The terms of spin 3/2 of g⁵ with Coulomb repulsion in a trap: a test of Hund's first rule by pair counting

Five electrons occupy the 18 states of one l = 4 shell, without spin–orbit coupling. With n_λ the number of pairs of orbital angular momentum λ,
H = 100 n₀ + 37 n₁ + 25 n₂ − 2 n₃ − 5 n₄ − 21 n₅ − 14 n₆ − 21 n₇ + 26 n₈,
scaled and rounded from Coulomb repulsion between nodeless oscillator orbitals, less its monopole part. Bound E, the lowest of the 78 terms of spin 3/2, and compare it with the term that Hund's rules pick.

Bounds are rounded outwards (lower ones down, upper ones up), the certificate's collected terms down, and the distance to Hund's term up. Gaps and percentages come from the printed numbers.

Hund's term ⁶N occurs once and contains the determinant with m = 4, 3, 2, 1, 0 up. That has n₁ = 1/3, n₃ = 127/99, n₅ ≈ 2.91 and n₇ ≈ 5.48, so, from the unrounded numbers, E(⁶N) ≈ −166.29. Likewise m = 4, 3, 2, 1 up and m = 4 down is a ⁴T state with n₃ = 50/99, n₅ ≈ 1.84, n₆ = 2/3, n₇ ≈ 5.16 and n₈ = 11/6, so, from the unrounded numbers, E ≤ −109.5.

Minimizing ⟨H⟩ over mean n_λ ≥ 0, under conditions that every state obeys, bounds E from below. Of the 10 pairs, spin 3/2 makes Y = n₁ + n₃ + n₅ + n₇ = S(S + 1)/2 + 3·5·3/8 = 15/2 triplets. So E ≥ −192.5, at n₅ = 15/2 and n₆ = 5/2. The squares of the charge and spin multipoles of rank k ≤ 8 can't be negative: G_k = 5 + 2 Σ R_k n_λ ≥ 0 and G′_k = 15 + 2 (Σ_(λ odd) − 3 Σ_(λ even)) R_k n_λ ≥ 0, with the 6j symbol R_k = 9(−1)^λ{4 4 λ; 4 4 k}. With v particles unpaired (the seniority), the quasi-spin Casimir gives n₀ = (5 − v)(15 − v)/36. The levels divide into 8 with v = 3 and 70 with v = 5, so n₀ ≤ 2/3.

Each step imposes the violated condition that raises the bound most. Bounds come from the unrounded minima.
1. G₂ = 5 + (1540 n₀ + 1309 n₁ + 883 n₂ + 334 n₃ − 230 n₄ − 665 n₅ − 791 n₆ − 392 n₇ + 784 n₈)/770 is −89/22 there. Imposing G₂ ≥ 0 gives E ≥ −175.4, at n₄ ≈ 1.90, n₆ ≈ 0.597 and n₇ = 15/2. In its place, G₆ (which was −0.27) would give no gain.
2. G₄ = 5 + (2002 n₀ + 1001 n₁ − 299 n₂ − 949 n₃ − 467 n₄ + 581 n₅ + 721 n₆ − 784 n₇ + 196 n₈)/1001 is −1.33 there. Imposing G₄ ≥ 0 gives E ≥ −169.0, at n₂ ≈ 0.528, n₄ ≈ 0.327, n₆ ≈ 1.64 and n₇ = 15/2. In its place, G₃ (which was −1.0) would give −173.5.
3. G₃ = 5 − (770 n₀ + 539 n₁ + 167 n₂ − 191 n₃ − 365 n₄ − 245 n₅ + 119 n₆ + 392 n₇ − 196 n₈)/385 is −3.06 there. Imposing G₃ ≥ 0 gives E ≥ −168.5, at n₂ ≈ 0.253, n₄ ≈ 1.58, n₅ ≈ 0.882, n₆ ≈ 0.670 and n₇ ≈ 6.62.
Now all 17 hold. For a certificate, subtract the conditions with rounded multipliers, collect terms, and give all 10 pairs the lowest coefficient:
H ≥ H − 20.3 G₂ − 5.08 G₄ − 0.171 G₃ + 9.78 (Y − 15/2)
≥ −201.105 + 49.582 n₀ + 7.429 n₁ + 3.312 n₂ + 3.705 n₃ + 3.271 n₄ + 3.254 n₅ + 3.247 n₆ + 3.267 n₇ + 4.249 n₈
≥ −201.105 + 10·3.247 ≥ −168.7. The unrounded certificate, which isn't printed, proves the stronger −168.5.

The best S = 3/2 vector in 90 determinants, with n_λ ≈ 0, 0.11, 0.28, 0.62, 0.71, 1.94, 0.97, 4.83, 0.54, gives E ≤ −135.6. Its excess of 33.1 over −168.7 comes from the certificate's terms (multiplier times value in the unrounded state), led by 20.3·0.974 for G₂ (60%) and 5.08·2.26 for G₄ (35%). The linear program (3 ms) leaves a gap of 107% of 30.7, that vector's distance to ⁶N. For O cubic in the fermion operators, O†O + OO† ≥ 0 has no three-body part. These T1 and T2 conditions (0.1 s) raise the bound to −150.1 (gap 47%).
So 16.1 ≤ E − E(⁶N) ≤ 30.7, with the lower bound from the run with T1 and T2, whose own certificate isn't printed. The terms of spin 3/2 obey Hund's first rule, though the linear program alone can't show it.

Lower and upper bounds on the lowest term of each spin, measured from ⁶N:
S | how many | linear program | + T1, T2 | at most
5/2 | 12 | −25.7 | −9.3 | 0.0
3/2 | 78 | −2.3 | 16.1 | 30.7
1/2 | 136 | 12.5 | 33.1 | 51.5
The ground state has S = 5/2, and a change of spin costs at least 16.1.